Bounds on Li₃⁷⁺ (isosceles triangle with apex angle 30°, R = 0.8 bohr) carried over from other molecules

Two electrons move in the continuum around fixed nuclei: Li(1) and Li(3) are each a distance R from Li(2), at an angle of 30°, where R = 0.8. In atomic units Ĥ = h₁ + h₂ + 1/r₁₂, with h = −∇²/2 − 3/r_Li(1) − 3/r_Li(2) − 3/r_Li(3). Energies omit the nuclear repulsion, 9/0.4141 + 2·9/0.8 ≈ 44.23. The point group is C2v, with Li(1) at (0, 0.21, −0.26), Li(2) at (0, 0, 0.52) and Li(3) at (0, −0.21, −0.26). How well do certified results for other charges and sizes bound the energy E of its lowest singlet and triplet, with no new integral?

Bounds are rounded outwards (lower ones down, upper ones up), with L/κ and its weighted sum rounded down and the cost of missing charge up. Percentages come from the printed numbers.

Let another molecule have the certified lower bound L, and fit on some of these centres when enlarged κ times. Scaling gives κT − ΣZ/r + 1/r₁₂ ≥ L/κ with its charges Z, where T is the kinetic energy. Averaging over equivalent placings shares those charges out. From a library of solved molecules of comparable charge and size, a linear program picks some, with weights w that use no more repulsion than Ĥ has (Σw ≤ 1), and leave a share t = 1 − Σwκ ≥ 0 of T. If charges totalling z are missing once w is rounded down, they and tT are bounded like a hydrogenic atom, which costs z²/t for singlets and 5z²/(8t) for triplets. Then E is at least Σ wL/κ less that cost. Each row names a molecule, its charges and the centres that it is put on, and κ is the first two centres' distance here over that in the molecule (rounded up if irrational).

singlets of diatomics | L | κ | Z at Li(1) | Z at Li(2) | L/κ | w
Be₂⁶⁺ (4, 4) on Li(1), Li(3) | −36.072 | 0.41411/0.4 ≈ 1.03528 | 4 | 0 | −34.843 | 0.269
Be₂⁶⁺ (4, 4) on Li(1), Li(2) | −23.854 | 0.8/1 = 0.8 | 2 | 4 | −29.818 | 0.54
C₂¹⁰⁺ (6, 6) on Li(1), Li(3) | −79.146 | 0.41411/0.3 ≈ 1.38037 | 6 | 0 | −57.337 | 0.07
N₂¹²⁺ (7, 7) on Li(1), Li(2) | −79.698 | 0.8/0.5 = 1.6 | 3.5 | 7 | −49.812 | 0.119
weighted sum |  | 0.99751622 | 2.9925 | 2.993 | −35.4158 | 0.998

With z = 2·0.0075 + 0.007 and t = 0.00248378, E ≥ −35.4158 − 0.1949 = −35.6107.

singlets of up to three centres | L | κ | Z at Li(1) | Z at Li(2) | L/κ | w
LiHe₂⁵⁺ (2, 3, 2) on Li(1), Li(2), Li(3) | −17.398 | 0.8/1 = 0.8 | 2 | 3 | −21.748 | 1/6
Li₂He⁶⁺ (3, 2, 3) on Li(1), Li(2), Li(3) | −24.221 | 0.8/1 = 0.8 | 3 | 2 | −30.277 | 2/3
ON¹³⁺ (8, 7) on Li(1), Li(2) | −99.721 | 0.8/0.4 = 2 | 4 | 7 | −49.861 | 1/6
weighted sum |  | 1 | 3 | 3 | −32.1195 | 1

No charge is missing, so E ≥ −32.1195. From above, the library's best singlet trial function for this shape, that of He₃⁴⁺ (2, 2, 2) on Li(1), Li(2), Li(3), with κ = 0.64, has T ≤ 5.498, 1/r₁₂ ≤ 1.331 and Σ1/r ≥ 3.826 at Li(1)/Li(3) and 2.068 at Li(2), so E ≤ 5.498/0.64² + (1.331 − 6·3.826 − 3·2.068)/0.64 ≤ −30.059.

triplets of diatomics | L | κ | Z at Li(1) | Z at Li(2) | L/κ | w
LiHe³⁺ (3, 2) on Li(1), Li(2) | −9.062 | 0.8/1.5 = 8/15 | 1.5 | 2 | −16.992 | 0.461
BeLi⁵⁺ (4, 3) on Li(1), Li(2) | −17.246 | 0.8/1.25 = 0.64 | 2 | 3 | −26.947 | 0.077
C₂¹⁰⁺ (6, 6) on Li(1), Li(3) | −62.629 | 0.41411/0.3 ≈ 1.38037 | 6 | 0 | −45.372 | 0.153
OC¹²⁺ (8, 6) on Li(1), Li(2) | −74.797 | 0.8/0.5 = 1.6 | 4 | 6 | −46.749 | 0.307
weighted sum |  | 299262983/300000000 | 2.9915 | 2.995 | −31.2021 | 0.998

With z = 2·0.0085 + 0.005 and t = 737017/300000000, E ≥ −31.2021 − 0.1232 = −31.3253.

triplets of up to three centres | L | κ | Z at Li(1) | Z at Li(2) | L/κ | w
LiHe₂⁵⁺ (2, 3, 2) on Li(1), Li(2), Li(3) | −15.767 | 0.8/1 = 0.8 | 2 | 3 | −19.709 | 1/6
Li₂He⁶⁺ (3, 2, 3) on Li(1), Li(2), Li(3) | −19.536 | 0.8/1 = 0.8 | 3 | 2 | −24.420 | 2/3
ON¹³⁺ (8, 7) on Li(1), Li(2) | −88.512 | 0.8/0.4 = 2 | 4 | 7 | −44.256 | 1/6
weighted sum |  | 1 | 3 | 3 | −26.9409 | 1

No charge is missing, so E ≥ −26.9409. From above, the library's best triplet trial function for this shape, that of He₃⁴⁺ (2, 2, 2) on Li(1), Li(2), Li(3), with κ = 0.64, has T ≤ 6.329, 1/r₁₂ ≤ 0.779 and Σ1/r ≥ 3.012 at Li(1)/Li(3) and 3.019 at Li(2), so E ≤ 6.329/0.64² + (0.779 − 6·3.012 − 3·3.019)/0.64 ≤ −25.720.

Solving this system directly shows the losses. In brackets is each bound's distance from the direct upper bound, relative to the ionization energy (the ion's ground energy, from a separate trial function, less this level's upper bound: −16.173 + 30.090 = 13.917 for ¹A₁, −16.173 + 25.740 = 9.567 for ³A₁):

spin | direct enclosure | direct, without electron repulsion | carried lower bounds | carried upper bound
singlet | [−30.0901416, −30.0901080] | −32.358 (16%) | −35.6107 (40%), −32.1195 (15%) | −30.059 (0.22%)
triplet | [−25.7405629, −25.7404828] | −26.990 (13%) | −31.3253 (58%), −26.9409 (13%) | −25.720 (0.21%)

The carried bounds alone put the triplet at least 3.1181 above the singlet.